An acceptor in a spherical valence band under uniaxial strain

The Luttinger parameters are γ₁ = 1 and γ₂ = γ₃ = 0.4. With spin-3/2 matrices J, in effective atomic units, H = p² − 0.4(p·J)² − 0.05J_z² − 1/r. Enclose E, the lowest level with F_z = L_z + J_z = 1/2 and even parity, in the 3D continuum.

Bounds are rounded outwards (lower ones down, upper ones up). Gaps and percentages come from the printed numbers.

The bands' inverse masses are 0.2 and 1.8. At p = 0 the states J_z = 3/2, 1/2, −1/2, −3/2 have energies −0.1125, −0.0125, −0.0125 and −0.1125, so the lowest edge is E₀ = −0.1125. The kinetic energy is ½p·Gp for a 12×12 matrix G, whose symmetric choice has eigenvalues −0.6 (×4), 1.4 (×6) and 3 (×2). The momenta commute, so 0.8iε_abc J_c can be added to G_ab for free, which makes them 0.2 (×10) and 5 (×2).

The kinetic energy is at least 0.1p², and the sector's lowest Coulomb level has n = 1, so E ≥ −1/(2·0.2·1²) − 0.1125 ≥ −2.613. From above, the trial function e^(−λr) with nℓ, m, spin = 1s, 0, 1/2 has ⟨H⟩ = 0.5λ² − λ − 0.0125, and λ = 1 gives E ≤ −0.512.

To prove E ≥ ε, show that H − ε has no negative eigenvalue. For a share t of the kinetic energy, write H − ε = [t(p² + λ²)/2 − 1/r] + W. The bracket is diagonal in the Sturmians, which are Coulomb functions with the common exponent λ and ⟨1/r⟩ = 1. Its entries are tλn − 1, with n = radial nodes + ℓ + 1, so only the first few are negative. W is a sum of squares ‖Xψ‖². Projecting each Xψ on a few Sturmians can only lower it, and leaves a finite matrix (Bazley–Fox).

Take t = 0.19, λ = 3.9 and ε = −1.558, so that W = ½p·(G − 0.19)p + diag(0.00055, 0.10055, 0.10055, 0.00055). Drop the last term, which is positive. Let c₁ to c₇ be ψ's coefficients on (nℓ, m, spin) = (1s, 0, 1/2), (2s, 0, 1/2), (3s, 0, 1/2), (3d, 2, −3/2), (3d, 1, −1/2), (3d, 0, 1/2), (3d, −1, 3/2). The bracket is nonnegative on all others, and on these it gives
  −0.259c₁² + 0.482c₂² + 1.223c₃² + 1.223c₄² + 1.223c₅² + 1.223c₆² + 1.223c₇².
Projected on n ≤ 2, the term in p·(G − t)p adds
  1.185(c₁ − (√3/3)c₃ + 1.140c₄ − (80√6/243)c₆ + 1.140c₇)²
  + 3.159(c₄ − 0.8554c₅ + 0.6941c₆ − 0.4878c₇)²
  + 0.04821(c₅ − 0.7279c₆ + 0.6855c₇)²
  + 0.04169(c₆ − 0.5562c₇)²
  + 0.03168(c₇)².
The sum has the diagonal 0.926, 0.482, 1.62, 5.92, 3.58, 3.58, 3.58. Eliminating c₇ down to c₁ gives the pivots 3.58, 2.22, 2.55, 3.53, 1.32, 0.482, 0.016. With no negative pivots, E ≥ −1.558.

Now every square is projected on n ≤ N + 1 and ℓ ≤ max ℓ + 1. The upper bound is Rayleigh–Ritz's on n ≤ N, with its own λ, and both are checked in interval arithmetic.
N | max ℓ | functions | λ | t | lower | upper | gap/binding | seconds, given λ
1 | 0 | 1 | 3.5 | 0.198 | −1.52 | −0.51 | 0.83 | 0.08
2 | 1 | 2 | 3.5 | 0.198 | −1.421 | −0.51 | 0.75 | 0.09
3 | 2 | 7 | 3.5 | 0.198 | −1.352 | −1.269 | 0.068 | 0.09
5 | 4 | 21 | 3.5 | 0.198 | −1.3364 | −1.315 | 0.018 | 0.1
7 | 5 | 39 | 3.5 | 0.198 | −1.3316 | −1.3230 | 0.0071 | 0.1
10 | 6 | 82 | 3.5 | 0.198 | −1.3290 | −1.3259 | 0.0026 | 0.1
14 | 7 | 134 | 3.5 | 0.198 | −1.32779 | −1.32672 | 8.8e-4 | 0.2
20 | 8 | 260 | 3.5 | 0.198 | −1.32728 | −1.32690 | 3.1e-4 | 0.5
28 | 10 | 468 | 3.5 | 0.198 | −1.32709 | −1.326946 | 1.2e-4 | 1
34 | 12 | 682 | 3.5 | 0.198 | −1.327030 | −1.326952 | 6.4e-5 | 3
The binding energy obeys 1.214452 ≤ E₀ − E ≤ 1.214530, and relative gaps use its lower end. The earlier lower bounds fall short of the best upper one by 106% (heaviest mass) and 19% (the worked projection).

Keeping only the lowest angular momenta, at N = 20 and the same λ, with t searched afresh:
max ℓ | its weight in ψ at N = 34 (uncertified) | lower | upper
0 | 0.69345 | −1.337 | −0.51
2 | 0.30652 | −1.32728 | −1.32684
4 | 2.5e-5 | −1.32728 | −1.32690
6 | 1.9e-9 | −1.32728 | −1.32690

The best Ritz function's moments (uncertified), with the first trial's in brackets, are ⟨1/r⟩ ≈ 2.58 (1.00), ⟨r⟩ ≈ 0.648 (1.50), ⟨p²⟩ ≈ 11.4 (1.00), ⟨J_z⟩ ≈ 0.381 (0.500) and ⟨J_z²⟩ ≈ 0.747 (0.250).

Other levels, bounded the same way:
sector | level | lower | upper | level − E ≥ | ≤
F_z = 3/2, even | 1 | −1.3795 | −1.3793 | −0.0526 | −0.0522
F_z = 3/2, odd | 1 | −0.6472 | −0.6471 | 0.6797 | 0.6800
F_z = 1/2, odd | 1 | −0.6255 | −0.6253 | 0.7014 | 0.7018

Varying the coefficient of J_z²:
coefficient of J_z² | E₀ | binding at least | at most
0 | 0 | 1.2900 | 1.2903
−0.025 | −0.05625 | 1.2521 | 1.2524
−0.05 | −0.1125 | 1.2144 | 1.2146
−0.1 | −0.225 | 1.1398 | 1.1401
−0.2 | −0.45 | 0.9938 | 0.9941